An SU(N) antiferromagnet on a graph of seven sites and eight bonds

Each site has one of N colours A, B, …, and Pᵢⱼ swaps two sites. Enclose the lowest eigenvalue E₀ of
  (a) H = P₁₂ + P₁₃ + 3P₂₄ + P₃₅ + P₃₆ + P₄₇ + 3P₅₇ + 3P₆₇, with N = 3
  (b) H = P₁₂ + 4P₁₃ + P₂₄ + P₃₅ + P₃₆ + 4P₄₇ + P₅₇ + P₆₇, with N = 3
  (c) H = 4P₁₂ + P₁₃ + 4P₂₄ + 4P₃₅ + 2P₃₆ + P₄₇ + 4P₅₇ + 2P₆₇, with N = 3
  (d) H = P₁₂ + 3P₁₃ + P₂₄ + P₃₅ + P₃₆ + 3P₄₇ + P₅₇ + P₆₇, with N = 3

Bounds are rounded outwards (lower ones down, upper ones up). Percentages come from the rounded numbers as printed.

(a) Each swap is ±1, so E₀ ≥ −14. A group of sites is classified by Young diagrams of at most N rows, written by their row lengths. The sum of the swaps of a new site with the group equals the content of the new box, its column minus its row (Jucys and Murphy). Too few colours forbid the lowest contents. The swaps of two new sites with a group add up to their two contents minus their own swap, which must be 1 if their boxes share a row and −1 if they share a column. Split H into the left sides of
  P₃₅ + P₃₆ + P₅₇ + P₆₇ ≥ −2: adding 3 and 7 to {5, 6} gives at least 1 − 2 − 1 from (1, 1), −1 + 0 − 1 from (2)
  P₄₇ + P₅₇ + P₆₇ ≥ −2: site 7's box has content at least 1 − N = −2
  P₁₂ + P₁₃ + 3P₂₄ + P₅₇ + P₆₇ ≥ −7
The shared terms add up: 1 + 1 + 1 = 3 for P₅₇, P₆₇. So E₀ ≥ −11.

For an upper bound, take the antisymmetric states of colours AB on sites 1 and 3; AC on sites 2 and 4; ABC on sites 5, 6 and 7. A swap is −1 within a group, and between groups its mean is the chance that the two colours agree. So ⟨H⟩ = 1/4 − 1 + 3·(−1) + 1/3 + 1/3 + 1/3 + 3·(−1) + 3·(−1) = −35/4 = −8.75.

Hence −11 ≤ E₀ ≤ −8.75, a gap of 17% of the trial energy's depth below the spectrum's mean (at 14/3). Numerically (uncertified) E₀ ≈ −9.4840, so the lower bound has 67% of the slack.

(b) Each swap is ±1, so E₀ ≥ −14. Split H into the left sides of
  P₁₃ + P₃₅ + P₃₆ ≥ −2: site 3's box has content at least −2
  P₄₇ + P₅₇ + P₆₇ ≥ −2: site 7's box has content at least −2
  P₁₂ + 3P₁₃ + P₂₄ + 3P₄₇ ≥ −8
Here 3 + 1 = 4 for P₁₃, P₄₇. So E₀ ≥ −12.

For an upper bound, take the antisymmetric states of colours ABC on sites 1, 2 and 3; ABC on sites 4, 6 and 7; B on site 5. So ⟨H⟩ = −1 + 4·(−1) + 1/3 + 1/3 + 1/3 + 4·(−1) + 1/3 − 1 = −26/3 ≤ −8.6666.

Hence −12 ≤ E₀ ≤ −8.6666, a gap of 25% of the trial energy's depth below the spectrum's mean (at 14/3). Numerically E₀ ≈ −10.2772, so the lower bound has 52% of the slack.

(c) Each swap is ±1, so E₀ ≥ −22. Split H into the left sides of
  P₃₅ + P₃₆ + P₅₇ + P₆₇ ≥ −2: adding 3 and 7 to {5, 6} gives at least 1 − 2 − 1 from (1, 1), −1 + 0 − 1 from (2)
  P₁₃ + P₃₅ + P₃₆ ≥ −2: site 3's box has content at least −2
  P₄₇ + P₅₇ + P₆₇ ≥ −2: site 7's box has content at least −2
  4P₁₂ + 4P₂₄ + 2P₃₅ + 2P₅₇ ≥ −12
Here 2 + 1 + 1 = 4 for P₃₅, P₅₇; 1 + 1 = 2 for P₃₆, P₆₇. So E₀ ≥ −18.

For an upper bound, take the antisymmetric states of colours ABC on sites 1, 2 and 4; ABC on sites 3, 5 and 7; C on site 6. So ⟨H⟩ = 4·(−1) + 1/3 + 4·(−1) + 4·(−1) + 2·(1/3) + 1/3 + 4·(−1) + 2·(1/3) = −14.

Hence −18 ≤ E₀ ≤ −14, a gap of 19% of the trial energy's depth below the spectrum's mean (at 22/3). Numerically E₀ ≈ −14.7945, so the lower bound has 80% of the slack.

(d) Each swap is ±1, so E₀ ≥ −12. Split H into the left sides of
  P₁₃ + P₃₅ + P₃₆ ≥ −2: site 3's box has content at least −2
  P₄₇ + P₅₇ + P₆₇ ≥ −2: site 7's box has content at least −2
  P₁₂ + 2P₁₃ + P₂₄ + 2P₄₇ ≥ −6
Here 2 + 1 = 3 for P₁₃, P₄₇. So E₀ ≥ −10.

For an upper bound, take the antisymmetric states of colours ABC on sites 1, 2 and 3; ABC on sites 4, 5 and 7; B on site 6. So ⟨H⟩ = −1 + 3·(−1) + 1/3 + 1/3 + 1/3 + 3·(−1) − 1 + 1/3 = −20/3 ≤ −6.6666.

Hence −10 ≤ E₀ ≤ −6.6666, a gap of 31% of the trial energy's depth below the spectrum's mean (at 4). Numerically E₀ ≈ −8.3499, so the upper bound has 50% of the slack.